Nine impenetrable particles of unequal masses

Point particles of masses 2, 6, 3, 6, 6, 2, 3, 3 and 3 keep that order in a hard box of length 1. H = −Σ(1/mᵢ)∂ᵢ², and ψ vanishes at every contact, so this is a billiard in a 9-simplex. Bound its ground energy E, in units of π².

Bounds are rounded outwards (lower ones down, upper ones up). Percentages come from the printed bounds.

Equal masses m are free fermions with E = 285/m, and adding mass lowers E, so 95/2 ≤ E ≤ 285/2.

Let s₀, …, s₉ be the gaps. Their product φ is positive, and its local energy Hφ/φ, whose minimum is a lower bound (Barta), is 1/(s₀s₁) + 1/(3s₁s₂) + 2/(3s₂s₃) + 1/(3s₃s₄) + 1/(3s₄s₅) + 1/(s₅s₆) + 2/(3s₆s₇) + 2/(3s₇s₈) + 2/(3s₈s₉). Apply AM–GM with the weights (8, 3, 6, 4, 3, 6, 5, 5, 6)/46. The resulting monomial is least at s = (8, 11, 9, 10, 7, 9, 11, 10, 11, 6)/92, so π²E ≥ 8×46³/(6⁶·7⁷·8⁸·9¹⁸·10²⁰·11³³·12⁶·15¹⁰·16⁸·18¹⁸·24⁴)^(1/46), or E ≥ 54.64.

Dropping the kinetic energy of every (k + 1)-th particle turns it into a wall that may stand anywhere. A block between walls costs e/length², and by Hölder the blocks together cost at least (Σ∛e)³. Unequal blocks are triangles and tetrahedra, certified by finite elements. Their e and all cube roots are rounded down.

k | frozen particles | blocks' masses and e | cost
1 | 1, 3, 5, 7, 9 | (6) 1/6; (6) 1/6; (2) 1/2; (3) 1/3 | (0.550 + 0.550 + 0.793 + 0.693)³ ≥ 17.29
1 | 2, 4, 6, 8 | (2) 1/2; (3) 1/3; (6) 1/6; (3) 1/3; (3) 1/3 | (0.793 + 0.693 + 0.550 + 0.693 + 0.693)³ ≥ 40.07
2 | 1, 4, 7 | (6, 3) 1.214; (6, 2) 1.555; (3, 3) 5/3 | (1.066 + 1.158 + 1.185)³ ≥ 39.61
2 | 2, 5, 8 | (2) 1/2; (3, 6) 1.214; (2, 3) 2.062; (3) 1/3 | (0.793 + 1.066 + 1.272 + 0.693)³ ≥ 55.91
2 | 3, 6, 9 | (2, 6) 1.555; (6, 6) 5/6; (3, 3) 5/3 | (1.158 + 0.941 + 1.185)³ ≥ 35.41
3 | 1, 5, 9 | (6, 3, 6) 2.964; (2, 3, 3) 5.427 | (1.436 + 1.757)³ ≥ 32.55
3 | 2, 6 | (2) 1/2; (3, 6, 6) 3.054; (3, 3, 3) 14/3 | (0.793 + 1.450 + 1.671)³ ≥ 59.96
3 | 3, 7 | (2, 6) 1.555; (6, 6, 2) 3.665; (3, 3) 5/3 | (1.158 + 1.541 + 1.185)³ ≥ 58.59
3 | 4, 8 | (2, 6, 3) 4.622; (6, 2, 3) 4.358; (3) 1/3 | (1.665 + 1.633 + 0.693)³ ≥ 63.56

Each particle moves in k of its k + 1 rows, so E ≥ 17.29 + 40.07 ≥ 57.36, E ≥ (39.61 + 55.91 + 35.41)/2 ≥ 65.46 and E ≥ (32.55 + 59.96 + 58.59 + 63.56)/3 ≥ 71.55. From above, try Πsᵃ, with a power a for each gap.

gap | adjacent Σ1/m | a | Σ(1/m)/(2a − 1) | mean s
s₀ | 1/2 | 3/2 | 1/4 | 4/39.5 = 0.101
s₁ | 1/2 + 1/6 = 2/3 | 3/2 | 1/3 | 4/39.5 = 0.101
s₂ | 1/6 + 1/3 = 1/2 | 3/2 | 1/4 | 4/39.5 = 0.101
s₃ | 1/3 + 1/6 = 1/2 | 3/2 | 1/4 | 4/39.5 = 0.101
s₄ | 1/6 + 1/6 = 1/3 | 5/4 | 2/9 | 3.5/39.5 = 0.089
s₅ | 1/6 + 1/2 = 2/3 | 3/2 | 1/3 | 4/39.5 = 0.101
s₆ | 1/2 + 1/3 = 5/6 | 7/4 | 1/3 | 4.5/39.5 = 0.114
s₇ | 1/3 + 1/3 = 2/3 | 3/2 | 1/3 | 4/39.5 = 0.101
s₈ | 1/3 + 1/3 = 2/3 | 3/2 | 1/3 | 4/39.5 = 0.101
s₉ | 1/3 | 5/4 | 2/9 | 3.5/39.5 = 0.089

With Σ(2a + 1) = 39.5 and the fourth column's sum, Dirichlet's integral gives π²E ≤ 38.5×37.5×(103/36)/4. A polynomial factor improves on it:

degree | terms | E ≤ | excess over 71.55 | time
0 | 1 | 104.7 | 46% | 5 ms
1 | 10 | 103.9 | 45% | 5 ms
2 | 55 | 95.88 | 34% | 9 ms
3 | 220 | 93.95 | 31% | 80 ms

So 71.55 ≤ E ≤ 93.95, where the lower bound is that of k = 3. The last trial state has the mean gaps (0.095, 0.104, 0.097, 0.097, 0.085, 0.107, 0.117, 0.107, 0.106, 0.085).